Two-electron density-matrix bounds for HPNPH with P1–N at 1.9 Å, (7e, 7o)

The model geometry is C2, with these bond lengths in Å: each P–N 1.61; P1–H1, P2–H2 1.44. Angles: P2–N–P1 144°, H1–P1–N 98°. Dihedral: P2–N–P1–H1 −156°. From there P1–N is set to 1.9 Å, the pieces moving rigidly. H is the Coulomb Hamiltonian of 7 electrons in the 7 natural orbitals of a doublet CASSCF/cc-pVDZ solution, with 16 inner orbitals kept full. This finite model is defined by its integrals in double precision, and its lower bounds say nothing about the continuum.

Orbitals (main atomic weights):
1: σ(P2–H2); H2 1s 46%, P2 3p 45%
2: σ(P1–N); N 2p 53%, P1 3p 32%
3: π(P2–N); N 2p 54%, P2 3p 41%
4: P1 3p
5: π*(P2–N); P2 3p 51%, N 2p 44%
6: σ*(P1–N); P1 3p 52%, N 2p 23%
7: σ*(P2–H2); H2 1s 46%, P2 3p 39%

The determinant Φ with occupations |2221000⟩ and unpaired spins up lies at −736.9901 hartree. E is H's lowest doublet eigenvalue, in millihartree (mEh) from there, and −E will be called the correlation energy. How closely does each positivity condition bound E, and what does it forbid?

Energy bounds are rounded outwards (lower ones down, upper ones up). The gaps and percentages that follow come from the printed numbers, and are rounded down where marked ≥.

⟨H⟩ is linear in the one- and two-electron density matrices (the moments), so its minimum under conditions that every state obeys is a lower bound, here certified in interval arithmetic. The minimizing moments are called the optimum. With annihilators a, occupations n = a†a and their total N, ⟨B†B⟩ ≥ 0 for any linear combination B of monomials aa (D), a†a† (Q) or a†a (G). For aaa (T1) or a†aa (T2), the three-electron terms cancel in ⟨B†B + BB†⟩ ≥ 0. With S_z = S = 1/2, the sum rules are ⟨X(N↑ − 4)⟩ = ⟨X(N↓ − 3)⟩ = ⟨XS₊⟩ = 0 for X = 1 or a†a. They fix 6 ↑↑, 12 ↑↓ and 3 ↓↓ electron pairs, and 3, 12 and 6 hole pairs. The 1,743 distinct moments fill blocks of these sizes.
operators | size
D, Q, ΔS_z = 0 | 49
D, Q, ΔS_z = ±1 | 21
G, ΔS_z = 0 | 98
G, ΔS_z = ±1 | 49
T1, ΔS_z = ±1/2 | 147
T1, ΔS_z = ±3/2 | 35
T2, ΔS_z = ±1/2 | 490
T2, ΔS_z = ±3/2 | 147

H couples Φ by V = 136 mEh to a function with occupations |2201200⟩ that lies Δ = 537 above it, so those two alone reach about Δ/2 − √(V² + Δ²/4) = −32. Full CI (784 doublet functions) gives a state Ψ with the leading weights |2221000⟩ 0.906, |2201200⟩ 0.045, |2021020⟩ 0.011, |0221002⟩ 0.0085, |2111110⟩ 0.0079, |2211100⟩ 0.0063 and occupations 1.977, 1.959, 1.882, 1.000, 0.120, 0.038, 0.024. Ψ proves E ≤ −84.663 and is numerically exact, so a lower bound's gap to that is its own slack. Among cheaper upper bounds, CISD (169 functions) gives −80.2, CISDT (465 functions) gives −80.7 and CISDTQ (705 functions) gives −84.609, with excitations counted by orbital occupations.

In the ladder, Pauli caps each spin orbital at one electron. An eigenvalue is the least value of a condition's mean square over B with coefficients of norm 1, and the last column has those below −10⁻⁵ of the next two conditions, at each optimum.
conditions | E ≥ | gap | gap over −E | seconds | eigenvalues
D | −3122 | 3037.337 | 3588% | 1.4 | Q −2.5, G −8.9
D+Pauli | −1884 | 1799.337 | 2125% | 1.2 | Q −1.0, G −4.4
DQ | −393 | 308.337 | 364% | 1.1 | G −1.3, T1 −0.39
DG | −93.76 | 9.097 | 11% | 1.9 | Q −0.031, T1 −0.030
DQG | −91.58 | 6.917 | 8.2% | 1.9 | T1 −0.0094, T2 −0.013
DQG+T1 | −86.437 | 1.774 | 2.1% | 3.6 | T2 −0.0035
DQG+T2 | −84.950 | 0.287 | 0.34% | 25 | T1 −0.00002
DQG+T1+T2 | −84.949 | 0.286 | 0.34% | 27 | –

D alone lets orbital 1 [σ(P2–H2)] hold 3.38 electrons, and Pauli closes 41% of the D gap.

The D+Pauli optimum violates Q, for example on orbital 2 [σ(P1–N)]. For B = a†₂↑a†₂↓, B†B = (1−n₂↑)(1−n₂↓) = 1 − n₂↑ − n₂↓ + n₂↑n₂↓ has the mean 0.014 in Ψ, but −0.792 in that optimum. In all, Q closes 83% of the D+Pauli gap. Imposing this inequality alone gives E ≥ −1806, or 5.2% of the gain from Q.

The DQ optimum violates G, for example on orbitals 1 [σ(P2–H2)], 2 [σ(P1–N)], 6 [σ*(P1–N)] and 7 [σ*(P2–H2)]. Take B₁ = a†₆↑a₇↓ and B₂ = a†₂↑a₁↓.
rounded mean of | Ψ | DQ
B₁†B₁ = (1−n₆↑)n₇↓ = n₇↓ − n₆↑n₇↓ | 0.012 | 0.079
B₂†B₂ = n₁↓(1−n₂↑) = n₁↓ − n₁↓n₂↑ | 0.019 | −0.067
B₁†B₂ = a†₇↓a₆↑a†₂↑a₁↓ = a†₂↑a†₇↓a₆↑a₁↓ | 0.001 | −0.276
The last column's −0.067 for B₂ is already impossible, and the cross term makes it worse. For B = B₁ + B₂, ⟨B†B⟩ = 0.079 − 0.067 − 2×0.276 = −0.540, against 0.033 in Ψ. In all, G closes 98% of the DQ gap. Imposing this 2×2 block alone gives E ≥ −391, or 0.7% of the gain from G. All of G on these 4 orbitals gives E ≥ −339, or 18% of that gain.

The DG optimum violates Q, for example on orbitals 2 [σ(P1–N)], 3 [π(P2–N)] and 5 [π*(P2–N)]. Take B₁ = a†₅↑a†₅↓, B₂ = a†₃↑a†₃↓ and B₃ = a†₂↑a†₂↓.
rounded mean of | Ψ | DG
B₁†B₁ = (1−n₅↑)(1−n₅↓) = 1 − n₅↑ − n₅↓ + n₅↑n₅↓ | 0.931 | 0.926
B₂†B₂ = (1−n₃↑)(1−n₃↓) = 1 − n₃↑ − n₃↓ + n₃↑n₃↓ | 0.049 | 0.048
B₃†B₃ = (1−n₂↑)(1−n₂↓) = 1 − n₂↑ − n₂↓ + n₂↑n₂↓ | 0.014 | 0.016
B₁†B₂ = a₅↓a₅↑a†₃↑a†₃↓ = a†₃↑a†₃↓a₅↓a₅↑ | −0.209 | −0.213
B₁†B₃ = a₅↓a₅↑a†₂↑a†₂↓ = a†₂↑a†₂↓a₅↓a₅↑ | −0.017 | −0.056
B₂†B₃ = a₃↓a₃↑a†₂↑a†₂↓ = a†₂↑a†₂↓a₃↓a₃↑ | 0.004 | −0.003
For B = B₁ + 3B₂ + 2B₃, the last column gives ⟨B†B⟩ = 0.926 + 9×0.048 + 4×0.016 − 6×0.213 − 4×0.056 − 12×0.003 = −0.116, against 0.154 in Ψ. In all, Q closes 24% of the DG gap. Imposing this 3×3 block alone gives E ≥ −93.58, or 8.3% of the gain from Q. All of Q on these 3 orbitals gives E ≥ −93.49, or 12% of that gain.

The DQG optimum violates T1, for example on orbitals 1 [σ(P2–H2)], 5 [π*(P2–N)] and 7 [σ*(P2–H2)]. For B = a₇↓a₅↑a₁↓ (braces are anticommutators), {B†, B} = n₁↓n₅↑n₇↓ + (1−n₁↓)(1−n₅↑)(1−n₇↓) = 1 − n₁↓ − n₅↑ − n₇↓ + n₁↓n₅↑ + n₁↓n₇↓ + n₅↑n₇↓ has the mean 0.0009 in Ψ, but −0.0019 in that optimum. In all, T1 closes 74% of the DQG gap. Imposing this inequality alone gives E ≥ −91.56, or 0.4% of the gain from T1. All of T1 on these 3 orbitals gives E ≥ −91.49, or 1.7% of that gain.

The DQG optimum violates T2, for example on orbitals 2 [σ(P1–N)], 3 [π(P2–N)], 5 [π*(P2–N)] and 6 [σ*(P1–N)]. Take B₁ = a†₂↑a₃↓a₂↓ and B₂ = a†₅↑a₆↓a₂↓.
rounded mean of | Ψ | DQG
{B₁†, B₁} = (1−n₂↑)n₂↓n₃↓ + n₂↑(1−n₂↓)(1−n₃↓) = n₂↑ − n₂↑n₂↓ − n₂↑n₃↓ + n₂↓n₃↓ | 0.0034 | 0.0016
{B₂†, B₂} = n₂↓(1−n₅↑)n₆↓ + (1−n₂↓)n₅↑(1−n₆↓) | 0.0014 | 0.0010
{B₁†, B₂} = [n₂↓ + (1−n₂↓)]a†₃↓a†₅↑a₆↓a₂↑ = a†₃↓a†₅↑a₆↓a₂↑ | 0.0008 | 0.0036
In the last column the cross term's size exceeds the Cauchy–Schwarz limit √(0.0016×0.0010) = 0.0013. For B = B₁ − B₂, ⟨B†B + BB†⟩ = 0.0016 + 0.0010 − 2×0.0036 = −0.0046, against 0.0032 in Ψ. In all, T2 closes 96% of the DQG gap. Imposing this 2×2 block alone gives E ≥ −91.56, or 0.3% of the gain from T2. All of T2 on these 4 orbitals gives E ≥ −90.91, or 10% of that gain.

The DQG+T1 optimum violates T2, for example on orbitals 2 [σ(P1–N)], 3 [π(P2–N)], 5 [π*(P2–N)], 6 [σ*(P1–N)] and 7 [σ*(P2–H2)]. Take B₁ = a†₇↑a₃↓a₂↓, B₂ = a†₂↑a₇↓a₃↓, B₃ = a†₆↑a₇↓a₅↓ and B₄ = a†₇↑a₇↓a₅↓, with {B₁†, B₃} = 0.
rounded mean of | Ψ | DQG+T1
{B₁†, B₁} = n₂↓n₃↓(1−n₇↑) + (1−n₂↓)(1−n₃↓)n₇↑ = n₇↑ + n₂↓n₃↓ − n₂↓n₇↑ − n₃↓n₇↑ | 0.908959 | 0.912020
{B₂†, B₂} = (1−n₂↑)n₃↓n₇↓ + n₂↑(1−n₃↓)(1−n₇↓) | 0.058062 | 0.058196
{B₃†, B₃} = n₅↓(1−n₆↑)n₇↓ + (1−n₅↓)n₆↑(1−n₇↓) | 0.015244 | 0.015566
{B₄†, B₄} = n₅↓(1−n₇↑)n₇↓ + (1−n₅↓)n₇↑(1−n₇↓) | 0.000404 | 0.000309
{B₁†, B₂} = [n₃↓ + (1−n₃↓)]a†₂↑a†₂↓a₇↓a₇↑ = a†₂↑a†₂↓a₇↓a₇↑ | −0.011057 | −0.012886
{B₁†, B₄} = [(1−n₇↑) + n₇↑]a†₂↓a†₃↓a₇↓a₅↓ = a†₂↓a†₃↓a₇↓a₅↓ | 0.007203 | 0.010848
{B₂†, B₃} = [n₇↓ + (1−n₇↓)]a†₃↓a†₆↑a₅↓a₂↑ = a†₃↓a†₆↑a₅↓a₂↑ | −0.007876 | −0.008633
{B₂†, B₄} = [n₇↓ + (1−n₇↓)]a†₃↓a†₇↑a₅↓a₂↑ = a†₃↓a†₇↑a₅↓a₂↑ | −0.002079 | −0.003068
{B₃†, B₄} = −[n₅↓n₇↓ − (1−n₅↓)(1−n₇↓)]a†₇↑a₆↑ = (1 − n₅↓ − n₇↓)a†₇↑a₆↑ | −0.000352 | −0.000588
For B = B₁ − 4B₂ − 5B₃ − 66B₄, the last column gives ⟨B†B + BB†⟩ = 0.912020 + 16×0.058196 + 25×0.015566 + 4356×0.000309 + 8×0.012886 − 132×0.010848 − 40×0.008633 − 528×0.003068 − 660×0.000588 = −0.103842, against 1.471463 in Ψ. In all, T2 closes 84% of the DQG+T1 gap. Imposing this 4×4 block alone gains next to nothing. All of T2 on these 5 orbitals gives E ≥ −86.431, or 0.4% of the gain from T2.

The optima's moments, here and above, are uncertified. In this selection, n with no arrow counts both spins, and S is an orbital's spin.
rounded mean of | Ψ | DQG+T1+T2 | DQG+T1 | DQG | DQ
n₁ | 1.977 | 1.977 | 1.976 | 1.974 | 1.269
n₂ | 1.959 | 1.958 | 1.955 | 1.952 | 1.448
n₃ | 1.882 | 1.882 | 1.881 | 1.873 | 1.404
n₄ | 1.000 | 1.000 | 1.000 | 1.000 | 1.011
n₅ | 0.120 | 0.120 | 0.123 | 0.130 | 0.613
n₆ | 0.038 | 0.039 | 0.041 | 0.045 | 0.524
n₇ | 0.024 | 0.024 | 0.025 | 0.026 | 0.731
a†₅↑a†₅↓a₃↓a₃↑ | −0.209 | −0.209 | −0.209 | −0.211 | −0.234
a†₆↑a†₆↓a₂↓a₂↑ | −0.111 | −0.112 | −0.113 | −0.121 | −0.132
a†₇↑a†₇↓a₁↓a₁↑ | −0.096 | −0.096 | −0.096 | −0.100 | −0.033
S₂·S₆ | −0.005 | −0.005 | −0.005 | −0.005 | 0.026
S₅·S₆ | −0.004 | −0.004 | −0.004 | −0.004 | −0.018

So −84.949 ≤ E ≤ −84.663. CISD provably holds at least 80.2/91.58 ≥ 87.5% of the correlation energy by DQG, and 80.2/84.949 ≥ 94.4% by DQG+T1+T2.